A local average in the hard-core lattice gas on the bow-tie lattice with two types of bond

The infinite bow-tie lattice has sites A and B in each cell (x,y). With a bare letter meaning cell 0, the bonds of type 1 are the translates of A–B, A–B(−1,0), A–B(0,−1) and A–B(−1,−1); those of type 2 are the translates of A–A(1,0). Each site holds n = 0 or 1 particles. The Boltzmann weight has a factor (1 − nᵢnⱼ) for each bond of type 1, 3^(nᵢnⱼ) for each bond of type 2 and (1/3)^nᵢ for each site. Bound ⟨nᵢ⟩ on site A, averaged over the lattice's symmetries, in any periodic Gibbs state.

Bounds are rounded outwards (lower ones down, upper ones up), and the gaps between them come from the printed numbers.

Averaging over lattice symmetries keeps a state Gibbs. In a Gibbs state any finite set of free sites has Boltzmann probabilities given its boundary (the Dobrushin–Lanford–Ruelle equations), but the boundary's distribution is unknown. So any quantity's average lies between its least and greatest conditional mean, and terms that average to zero by symmetry may be added to it first. The tables give these conditional means, with one boundary state for each distinct row of means, and in each ⟨X⟩ is the wanted average. Boundary states that break an exclusion, or leave the free sites no allowed state, cannot occur and are left out.

Let site 0 = A be free, with the boundary 1 = B, 2 = B(−1,0), 3 = B(0,−1), 4 = B(−1,−1), 5 = A(1,0), 6 = A(−1,0). Take X = n₀ and Y = (n₅ + n₆)/2. By symmetry ⟨X⟩ = ⟨Y⟩.
boundary | odds 0:1 | X | Y | X − (X − Y) | X + (X − Y)
000000 | 3:1 | 1/4 | 0 | 0 | 1/2
000001 | 1:1 | 1/2 | 1/2 | 0.500 | 1/2
000011 | 1:3 | 3/4 | 1 | 1.000 | 1/2
000100 | 1:0 | 0 | 0 | 0 | 0
000110 | 1:0 | 0 | 1/2 | 0.500 | −0.500
X − (X − Y) is least at 000000 and 000100, so ⟨X⟩ ≥ 0. X + (X − Y) is greatest at 000000, 000001 and 000011, so ⟨X⟩ ≤ 1/2.

Let sites 0 = B(−1,−1), 1 = B(0,−1) and 2 = A be free, with the boundary 3 = A(−1,−1), 4 = A(0,−1), 5 = A(−1,0), 6 = A(1,−1), 7 = A(1,0), 8 = B, 9 = B(−1,0). Take X = n₂, Y = (n₅ + n₇)/2, V = (n₀ + n₁)/2 and W = (n₈ + n₉)/2. By symmetry ⟨X⟩ = ⟨Y⟩ and ⟨V⟩ = ⟨W⟩.
boundary | odds 000:001:010:100:110 | X | Y | V | W | X + (1/9)(X − Y) − (2/5)(V − W) | X + (X − Y) + (4/5)(V − W)
0000000 | 9:3:3:3:1 | 3/19 | 0 | 4/19 | 0 | 26/285 | 0.484
0000001 | 9:0:3:3:1 | 0 | 0 | 1/4 | 1/2 | 0.100 | −0.200
0000011 | 9:0:3:3:1 | 0 | 0 | 1/4 | 1 | 0.300 | −0.600
0000100 | 3:3:0:1:0 | 3/7 | 1/2 | 1/14 | 0 | 0.392 | 0.414
0000101 | 3:0:0:1:0 | 0 | 1/2 | 1/8 | 1/2 | 0.094 | −0.800
0001000 | 3:1:0:1:0 | 1/5 | 0 | 1/10 | 0 | 0.182 | 0.480
0001001 | 3:0:0:1:0 | 0 | 0 | 1/8 | 1/2 | 0.150 | −0.300
0001011 | 3:0:0:1:0 | 0 | 0 | 1/8 | 1 | 0.350 | −0.700
0010100 | 1:3:0:0:0 | 3/4 | 1 | 0 | 0 | 0.722 | 1/2
0011000 | 1:1:0:0:0 | 1/2 | 1/2 | 0 | 0 | 0.500 | 1/2
0011010 | 1:0:0:0:0 | 0 | 1/2 | 0 | 1/2 | 0.144 | −0.900
0100000 | 3:1:0:0:0 | 1/4 | 0 | 0 | 0 | 0.278 | 1/2
0100001 | 1:0:0:0:0 | 0 | 0 | 0 | 1/2 | 0.200 | −0.400
0100011 | 1:0:0:0:0 | 0 | 0 | 0 | 1 | 0.400 | −0.800
X + (1/9)(X − Y) − (2/5)(V − W) is least at 0000000, so ⟨X⟩ ≥ 26/285. X + (X − Y) + (4/5)(V − W) is greatest at 0010100, 0011000 and 0100000, so ⟨X⟩ ≤ 1/2.

Using every such identity gives a linear program for the boundary states' probabilities. Each row below adds one set of free sites, which replaces any that it contains. Gaps are relative to |⟨nᵢ⟩|, which is 0.368 at the last row's midpoint.
region added | unknowns | ⟨nᵢ⟩ ≥ | ⟨nᵢ⟩ ≤ | gap | time
each single site | 18 | 0.000 | 0.500 | 136% | 0.01 s
B(−1,−1), A | 48 | 0.332 | 0.403 | 19% | 0.02 s
A, A(1,0) | 85 | 0.336 | 0.403 | 18% | 0.03 s
B(−1,−1), B(0,−1), A | 79 | 0.346 | 0.392 | 13% | 0.02 s
B(−1,−1), B(−1,0), A | 141 | 0.350 | 0.383 | 9.0% | 0.05 s
B(−1,0), A, B, A(0,1) | 126 | 0.350 | 0.382 | 8.7% | 0.04 s
B(−1,−1), B(0,−1), B(−1,0), A, B | 148 | 0.355 | 0.381 | 7.1% | 0.04 s
B(−1,−1), B(0,−1), B(−1,0), A, B, A(0,1) | 193 | 0.360 | 0.377 | 4.6% | 0.07 s
B(−1,0), A, B, A(1,0), B(1,0), A(0,1), A(1,1) | 255 | 0.3637 | 0.3727 | 2.4% | 0.1 s
B(−1,−1), B(0,−1), B(−1,0), A, B, B(−1,1), A(0,1), B(0,1) | 387 | 0.3641 | 0.3726 | 2.3% | 0.3 s

In row 9, the range is [0.0954, 0.7501] from one region and its own symmetries alone, [0.2842, 0.4303] with identities between single sites and [0.3618, 0.3744] with those between pairs. Using translations as the only lattice symmetry gives [0.3636, 0.3730]. The largest shifts, in total variation, that each neighbour alone can cause in a site's distribution sum to as much as 4×3/4 + 2×1/4 = 3.50, so Dobrushin's criterion does not apply. With the weight 3^(nᵢnⱼ) changed to w^(nᵢnⱼ), row 9 gives [0.1745, 0.1791] at w = 3/2, [0.2195, 0.2289] at w = 2, [0.6798, 0.7316] at w = 5 and [0.8847, 0.9115] at w = 8.